Glauber dynamics of a lattice gas on the square–octagon lattice

Every site of the square–octagon lattice (each site has 2 square bonds and 1 linking bond) has a particle (●) or none (○). A configuration's weight has a factor 0 per square bond with both ends occupied, 2 per linking bond with both ends occupied and 1/5 per particle. At rate 1 each site is redrawn given the rest. Bound the generator's least nonzero decay rate Δ, for all large periodic systems whose sides are multiples of 6 cells.

All bounds and ranges are rounded outwards (lower limits down, upper ones up). The percentage width comes from the printed bounds.

Dobrushin's bound. A one-site difference between two coupled copies heals at rate 1. It spreads to a neighbour no faster than its influence, the total variation by which it changes that neighbour's law. So Δ ≥ 1 − Σ influence. Throughout, outside neighbours are treated as independent, even if shared or adjacent, which only adds cases. A site's law, as one neighbour (the partner) changes, with one row for each value of its odds:
other neighbours | odds ●:○ without the partner | P(●) if the partner is ●, ○ | influence
square bond:
square ●, linking ● | 0:1 | 0, 0 | 0
square ○, linking ● | 2:5 | 0, 2/7 | 2/7
square ○, linking ○ | 1:5 | 0, 1/6 | 1/6
linking bond:
square ●● | 0:1 | 0, 0 | 0
square ○○ | 1:5 | 2/7, 1/6 | 5/42
Here 1 − (2·2/7 + 1·5/42) gives Δ ≥ 13/42.

Pairs. Minus the generator is a sum H of projectors hₓ = 1 − (conditional average over site x), which commute unless adjacent, so H² ≥ H + Σ{h,h′} over bonds. Also {h,h′} ≥ −c(h + h′), with c the two sites' maximal correlation given the rest. The largest distinct values:
bond | their odds without each other | joint weights | c²
square | 2:5, 2:5 | [[0,2], [2,5]] | 4²/(2·7·2·7) = 4/49
linking | 1:5, 1:5 | [[2,5], [5,25]] | 25²/(7·30·7·30) = 25/1764
So the largest c on each bond equals the largest influence, and this gains nothing on Dobrushin.

The coefficient of h may depend on the other sites, which h leaves alone. An exact check shows {h,h′} + ah + a′h′ ≥ 0 with these a, listed by the site's odds without its partner, for partner ●, ○ (a dash where h vanishes):
square bond: 2:5 → –, 0.29; 1:5 → –, 0.17
linking bond: 1:5 → −0.04, 0.2
Over its bonds, a site's a add up to 2·0.29 − 0.04 = 0.54 amid square ○○, linking ●; 2·0.17 + 0.2 = 0.54 amid square ○○, linking ○. The largest possible sum is 0.54, so Δ ≥ 0.46.

Clusters. A semidefinite program shares the products in H² among the bonds and the connected sets of k sites, so that each set's Σb{h,h′} + Σah is ≥ 0 for every boundary. Then Δ ≥ 1 − Σa, summed over the sets that contain a site.
k | shapes | boundary cases | Δ ≥ (each a constant) | Δ ≥ (each a depends on the neighbours) | unknowns in the latter | seconds
2 | 2 | 7 | 0.309 | 0.476 | 4 | 0.01
3 | 2 | 30 | 0.432 | 0.536 | 19 | 0.03
4 | 5 | 78 | 0.526 | 0.576 | 48 | 0.09
5 | 6 | 218 | 0.558 | 0.584 | 106 | 0.5
Without the positive products of non-neighbours, k = 5 gives 0.499.

Upper bound. Δ ≤ ⟨H²⟩/⟨H⟩ for any test function. Take Σεₓuₓ, with u = 1, 0 on ●, ○ and ε changing sign across square bonds only. With dₓ = hₓuₓ, the ratio is 1 + 2Σ_bonds Re(ε*ε′)⟨dd′⟩/Σ_sites |ε|²⟨d²⟩. Each average lies between its extremes over all boundary conditions of a surrounding patch:
patch | ⟨d²⟩ | ⟨dd′⟩ square | ⟨dd′⟩ linking | Δ ≤
6 sites (0.01 s) | 0.092 to 0.121 | 0.0117 to 0.0178 | −0.0181 to −0.0056 | 0.761
10 sites (0.01 s) | 0.107 to 0.119 | 0.0149 to 0.0178 | −0.0115 to −0.008 | 0.683
14 sites (0.02 s) | 0.108 to 0.114 | 0.0158 to 0.0172 | −0.0109 to −0.0098 | 0.637
20 sites (0.5 s) | 0.109 to 0.113 | 0.0161 to 0.017 | −0.0106 to −0.0098 | 0.629
Per cell, the last is 1 + (−8·0.0161 − 4·0.0098)/(4·0.113). So 0.584 ≤ Δ ≤ 0.629, a width of 7.2% of the upper bound.